Spin-polarized electrons in the n = 2 Landau level at ν = 4/5 with Coulomb repulsion: bounds in the thermodynamic limit

Spin-polarized electrons are restricted to the n = 2 Landau level of the infinite plane, at filling ν = 4/5. In units of the magnetic length ℓ and e²/ℓ, the potential's Fourier transform is 2πf(q)/q with f = 1, the level's form factor is F(q) exp(−q²/4) with F = 1 − q² + (1/8) q⁴, and a uniform background cancels the q = 0 term. Bound e, the least energy per particle of a translation-invariant state.

Bounds are rounded outwards (lower ones down, upper ones up). Gaps come from the printed numbers.

A full level has the exchange energy −X, with X = ½∫ f F² exp(−q²/2) dq ≈ 0.401453 (rounded up), and uniform Hartree–Fock has e₀ = −νX ≈ −0.32116. Fourier components b_G of the local filling add Σ b_G² U(G)/(2ν), where U is the direct minus the exchange potential. These periodic states (the crystals are triangular), averaged over translations, bound e from above. Each shows its first shells with |b_G| > 0.002, with U at the unrounded G, and r collects the other shells and the rounding.
Stripes of wave number 1, G ≈ 1.00, 2.00, 3.00: e₀ + (5/8)·[2·0.187²·(−0.472) + 2·0.151²·(−0.361) + 2·0.101²·(−0.343) + r] ≤ −0.358, with r ≈ −0.003.
Hole crystal, G ≈ 1.20, 2.09, 2.41: e₀ + (5/8)·[6·0.139²·(−0.446) + 6·0.067²·(−0.365) + 6·0.047²·(−0.369) + r] ≤ −0.36349, with r ≈ −0.00131.
Two-hole bubbles, G ≈ 0.85, 1.48, 1.70: e₀ + (5/8)·[6·0.137²·(−0.422) + 6·0.053²·(−0.381) + 6·0.027²·(−0.356) + r] ≤ −0.361, with r ≈ −0.009.
Three-hole bubbles, G ≈ 0.70, 1.20, 1.39: e₀ + (5/8)·[6·0.136²·(−0.236) + 6·0.050²·(−0.446) + 6·0.023²·(−0.398) + r] ≤ −0.348, with r ≈ −0.01.

The pair projector on relative angular momentum m has the Fourier transform 4π L_m(q²) exp(−q²/2), with Laguerre's L_m. A positive-definite interaction costs at least its Hartree energy less its self-energy, which for that projector is ν − (−1)^m per particle. Pairs with even m don't occur, so their energies can be changed freely, and the others can be lowered. So add any pair energies w_m with w_m ≤ 0 for odd m and P(q) = f F² + 2q Σ w_m L_m(q²) ≥ 0 for q ≥ 0. As hole pairs can't be negative, the number of pairs per particle at each odd m is also at least 2(2ν − 1)/ν = 3/2. Then e ≥ −X − (1/5) Σ_even w_m + (3/10) Σ_odd w_m.
With w₀, …, w₆ = −0.0848, 0, −0.0456, −0.0195, −0.0661, −0.013, 0, Σ w_m L_m(x) = −0.229 + 0.4791 x − 0.6307 x²/2! + 0.4139 x³/3! − 0.1311 x⁴/4! + 0.013 x⁵/5!, at x = q². An exact root count shows P ≥ 0, with local minima of 0.00025 at q ≈ 1.10, 0.00031 at q ≈ 2.30 and 0.093 at q ≈ 3.65. So e ≥ −0.401453 + (−1/5)·(−0.1965) + (3/10)·(−0.0325) ≥ −0.37191.
With w₀, …, w₈ = −0.0949, 0, −0.0501, −0.0242, −0.0731, −0.0185, −0.0054, −0.0013, 0.0001, Σ w_m L_m(x) = −0.2674 + 0.5984 x − 0.8518 x²/2! + 0.6495 x³/3! − 0.2851 x⁴/4! + 0.0726 x⁵/5! − 0.0117 x⁶/6! + 0.0005 x⁷/7! + 0.0001 x⁸/8!, at x = q². An exact root count shows P ≥ 0, with local minima of 0.00036 at q ≈ 1.16, 0.0014 at q ≈ 2.19 and 0.067 at q ≈ 3.25. So e ≥ −0.401453 + (−1/5)·(−0.2234) + (3/10)·(−0.044) ≥ −0.36998.

The table gives the best such bound, with w_m to six places, as more m are used, so its rows are separate certificates that can beat the more coarsely rounded working above. It also describes the dual optimum (uncertified): the rings where P = 0, which carry all its structure factor, and its pairs per particle in each channel, which would be 8/5 without correlations.
m ≤ | e ≥ | gap | first rings, q | pairs, m = 1, 3, … | time
0 | −0.40146 | 90% | – | – | 50 ms
2 | −0.40146 | 90% | – | – | 0.3 s
4 | −0.40146 | 90% | – | – | 0.2 s
6 | −0.37187 | 20% | 1.10, 2.30, 3.65 | 1.56, 1.50, 1.50 | 0.3 s
8 | −0.36983 | 15% | 1.16, 2.20, 3.29 | 1.52, 1.50, 1.50, 1.50 | 0.1 s
12 | −0.36974 | 15% | 1.18, 2.21, 3.25 | 1.51, 1.50, 1.50, 1.50 | 0.4 s
20 | −0.36970 | 15% | 1.18, 2.18, 2.73 | 1.51, 1.50, 1.50, 1.50 | 0.9 s
32 | −0.36967 | 15% | 1.17, 2.10, 2.41 | 1.51, 1.50, 1.50, 1.50 | 1 s
So −0.36967 ≤ e ≤ −0.36349, with the lower bound from the row m ≤ 32, whose own certificate isn't printed. Gaps are shares of e₀ − (−0.36349) = 0.04233, and include the trial state's error.

Other fillings, with m ≤ 20:
ν | e ≥ | e ≤ | best state tried
1/6 | −0.26384 | −0.24603 | electron crystal
1/4 | −0.28801 | −0.26394 | two-electron bubbles
1/3 | −0.30875 | −0.28078 | two-electron bubbles
2/5 | −0.32409 | −0.29149 | three-electron bubbles
1/2 | −0.33917 | −0.30702 | stripes of wave number 1